Relaxation rate of a birth–death process with mate-limited reproduction

A count n = 0, 1, 2, … rises by one at rate b(n) = (n + 1) + 6n²/(n + 6) (stimulated and spontaneous emission + mate-limited reproduction) and falls by one at rate d(n) = 0.1n(n − 1)(n − 2) + 12n²/(n² + 36) (three-body loss + sigmoidal predation). Bound the generator's gap Δ, with no cut-off on n.

Bounds are rounded outwards (lower ones down, upper ones up), and the constant B in Hardy's inequality is rounded up. Percentages come from the printed bounds.

For any observable f, the differences f(n+1) − f(n) decay under a tridiagonal matrix whose row n is −d(n), a(n) = b(n) + d(n+1), −b(n+1). Constants drop out, so its lowest level is Δ. A positive trial vector with successive ratios v(n) gives Chen's Barta-type bound Δ ≥ inf κ(n), κ = a(n) − d(n)/v(n−1) − b(n+1)v(n).
With v = 1, κ = (3n⁸ + 42n⁷ + 308n⁶ + 1842n⁵ + 4977n⁴ − 19372n³ + 7752n² − 1017072n − 857520)/[10(n + 7)(n + 6)(n² + 36)(n² + 2n + 37)], and runs −1.53, −2.27, −2.2, −98/65, −0.211, 1.72, …. Its least value is at n = 1, and gives no bound.

From π(n+1)/π(n) = b(n)/d(n+1), the equilibrium π runs 0.0050, 0.015, 0.037, 0.073, 0.121, 0.161, 0.176, 0.158, 0.117, 0.072, 0.038, 0.017, 0.0066, 0.0022, …, with median 6. Hardy's inequality gives Δ ≥ 1/(4B), where B is the largest product of a tail's probability and the resistance Σ1/(πb) between it and the median. From the unrounded π, the largest on each side are 0.00500 × 229 for n ≤ 0 and 0.254 × 0.435 for n ≥ 8. So Δ ≥ 1/(4 × 1.15) ≥ 0.217.

To force κ ≥ x, take p(n) = b(n+1)v(n) from the pivots p(n) = a(n) − x − b(n)d(n)/p(n−1). Long values of b, d and a are shown to five digits, but used unrounded:
n | b | d | a | p at x = 0.81, rounded down | at 0.82, up
0 | 1 | 0 | 49/37 | 0.514 | 0.505
1 | 20/7 | 12/37 | 142/35 | 1.44 | 1.41
2 | 6 | 1.2 | 9 | 3.19 | 3.08
3 | 10 | 3 | 1046/65 | 5.87 | 5.54
4 | 14.6 | 396/65 | 7783/305 | 9.55 | 8.65
5 | 216/11 | 666/61 | 414/11 | 14.3 | 12.1
6 | 25 | 18 | 4498/85 | 20.6 | 15
7 | 398/13 | 2373/85 | 71.895 | 29.5 | 14.1
8 | 255/7 | 41.28 | 95.136 | 43.3 | −12.3
9 | 42.4 | 3816/65 | 10474/85 | – | –
As p(8) ≥ b(9), continue with v = 1. Then κ(9 + j) − 0.81 ≥ (30j⁸ + 2580j⁷ + 97499j⁶ + 2118291j⁵ + 28950759j⁴ + 254407829j³ + 1398429660j² + 4362088968j + 5806926720)/[100(j + 16)(j + 15)(j² + 20j + 136)(j² + 18j + 117)] ≥ 0, so Δ ≥ 0.81. The pivot −12.3 shows that a finite block has a level at or below 0.82, so Δ ≤ 0.82.

The same two tests, with x optimized:
pivots kept | tail v | Δ ≥ | Δ ≤ | width over the best upper bound | seconds
2 | 1 | none | 1.02 | – | 0.4
4 | 1 | none | 0.867 | – | 0.4
6 | 1 | 0.235 | 0.831 | 73% | 0.3
8 | 1 | 0.803 | 0.8191 | 2.0% | 0.4
10 | 1 | 0.81423 | 0.81580 | 0.19% | 0.3
12 | 1 | 0.814991 | 0.815133 | 0.017% | 0.4
14 | 1 | 0.815041 | 0.815051 | 0.0012% | 0.3

So 0.815041 ≤ Δ ≤ 0.815051, a width of 0.0012% of the upper bound. Hardy reaches 27% of that bound. The test function n has ⟨b⟩/Var n ≈ 25.9/5.18, about 6.13 times that bound (uncertified).